A dodecomino in the magnetic field B = 2

· ■ ■ ·
■ ■ ■ ■
■ ■ ■ ■
■ ■ · ·

These unit squares have the origin at the picture's lower left corner. Bound the lowest eigenvalue λ₁ of the continuum (−i∇ − A)², with curl A = B and hard walls.

Bounds, including that on |A|, are rounded outwards (lower ones down, upper ones up). Percentages come from the printed bounds.

The flux is 2×12/2π = 3.82 quanta. Take A = B(−0.5y + 0.9, 0.5x − 0.9).

hull corner | A/B | squared
(3, 4) | (−1.1, 0.6) | 1.57
(1, 4) | (−1.1, −0.4) | 1.37
(0, 3) | (−0.6, −0.9) | 1.17
(0, 0) | (0.9, −0.9) | 1.62
(2, 0) | (0.9, 0.1) | 0.82
(4, 1) | (0.4, 1.1) | 1.37
(4, 3) | (−0.6, 1.1) | 1.57

So |A| ≤ 1.28B, and by the triangle inequality no √λₙ moves faster than 1.28 per unit of B. If the bound so carried for level n exceeds Ritz value n − 1, Lehmann–Goerisch restores tight lower bounds below n. Each step thus spends at least one level. At B = 0, where Lehmann–Goerisch starts the chain from Liu's bound on a higher level, 2.0399 ≤ λ₁ ≤ 2.0402. Each row carries one bound to the next field, checks it against the Ritz value below it, and encloses λ₁ there.

at the old B | new B | carried bound | Ritz | λ₁
λ₃₁ ≥ 40.57 | 0.02 | (√40.57 − 0.0256)² ≥ 40.24 | λ₃₀ ≤ 39.15 | 2.039 to 2.041
λ₂₉ ≥ 38.28 | 0.04 | (√38.28 − 0.0256)² ≥ 37.96 | λ₂₈ ≤ 37.48 | 2.040 to 2.041
λ₂₈ ≥ 37.05 | 0.08 | (√37.05 − 0.0512)² ≥ 36.42 | λ₂₇ ≤ 35.69 | 2.040 to 2.042
λ₂₇ ≥ 35.46 | 0.2 | (√35.46 − 0.1536)² ≥ 33.65 | λ₂₆ ≤ 33.23 | 2.046 to 2.047
λ₂₅ ≥ 32.39 | 0.24 | (√32.39 − 0.0512)² ≥ 31.80 | λ₂₄ ≤ 31.34 | 2.048 to 2.049
λ₂₃ ≥ 30.50 | 0.32 | (√30.50 − 0.1024)² ≥ 29.37 | λ₂₂ ≤ 28.91 | 2.055 to 2.056
λ₂₁ ≥ 28.12 | 0.4 | (√28.12 − 0.1024)² ≥ 27.04 | λ₂₀ ≤ 26.79 | 2.064 to 2.065
λ₁₉ ≥ 25.96 | 0.46 | (√25.96 − 0.0768)² ≥ 25.18 | λ₁₈ ≤ 24.86 | 2.072 to 2.073
λ₁₈ ≥ 24.70 | 0.52 | (√24.70 − 0.0768)² ≥ 23.94 | λ₁₇ ≤ 23.70 | 2.081 to 2.082
λ₁₇ ≥ 23.51 | 0.62 | (√23.51 − 0.128)² ≥ 22.28 | λ₁₆ ≤ 22.13 | 2.098 to 2.100
λ₁₆ ≥ 21.95 | 0.68 | (√21.95 − 0.0768)² ≥ 21.23 | λ₁₅ ≤ 21.11 | 2.110 to 2.112
λ₁₅ ≥ 20.90 | 0.8 | (√20.90 − 0.1536)² ≥ 19.51 | λ₁₄ ≤ 19.43 | 2.137 to 2.139
λ₁₃ ≥ 18.90 | 0.94 | (√18.90 − 0.1792)² ≥ 17.37 | λ₁₂ ≤ 17.19 | 2.174 to 2.176
λ₁₂ ≥ 17.15 | 1.06 | (√17.15 − 0.1536)² ≥ 15.90 | λ₁₁ ≤ 15.69 | 2.211 to 2.212
λ₁₁ ≥ 15.63 | 1.2 | (√15.63 − 0.1792)² ≥ 14.24 | λ₁₀ ≤ 14.14 | 2.258 to 2.259
λ₉ ≥ 13.74 | 1.36 | (√13.74 − 0.2048)² ≥ 12.26 | λ₈ ≤ 12.17 | 2.319 to 2.320
λ₈ ≥ 12.12 | 1.48 | (√12.12 − 0.1536)² ≥ 11.07 | λ₇ ≤ 10.96 | 2.369 to 2.370
λ₇ ≥ 10.91 | 1.62 | (√10.91 − 0.1792)² ≥ 9.758 | λ₆ ≤ 9.666 | 2.433 to 2.434
λ₆ ≥ 9.590 | 1.78 | (√9.590 − 0.2048)² ≥ 8.363 | λ₅ ≤ 8.292 | 2.511 to 2.512
λ₅ ≥ 8.255 | 1.98 | (√8.255 − 0.256)² ≥ 6.849 | λ₄ ≤ 6.738 | 2.618 to 2.620
λ₄ ≥ 6.727 | 2 | (√6.727 − 0.0256)² ≥ 6.594 | λ₃ ≤ 5.193 | 2.63007 to 2.63038

After 21 steps with 1431 quintic functions (8.5 s), 2.63007 ≤ λ₁ ≤ 2.63038, a width of 0.052% of the magnetic shift, which is about 2.63038 − 2.0399 = 0.59048. Also 3.735 ≤ λ₂ ≤ 3.736 and 5.190 ≤ λ₃ ≤ 5.193. The Landau bound λ₁ ≥ B reaches 76% of λ₁, and the diamagnetic bound, which is the field-free 2.0399, reaches 78%. Uncertified, the field-free state has the position covariance C ≈ [0.437, 0.104; 0.104, 0.342], so its shift B² det C/tr C ≈ 0.712 in the best linear gauge is 1.21 times the true one.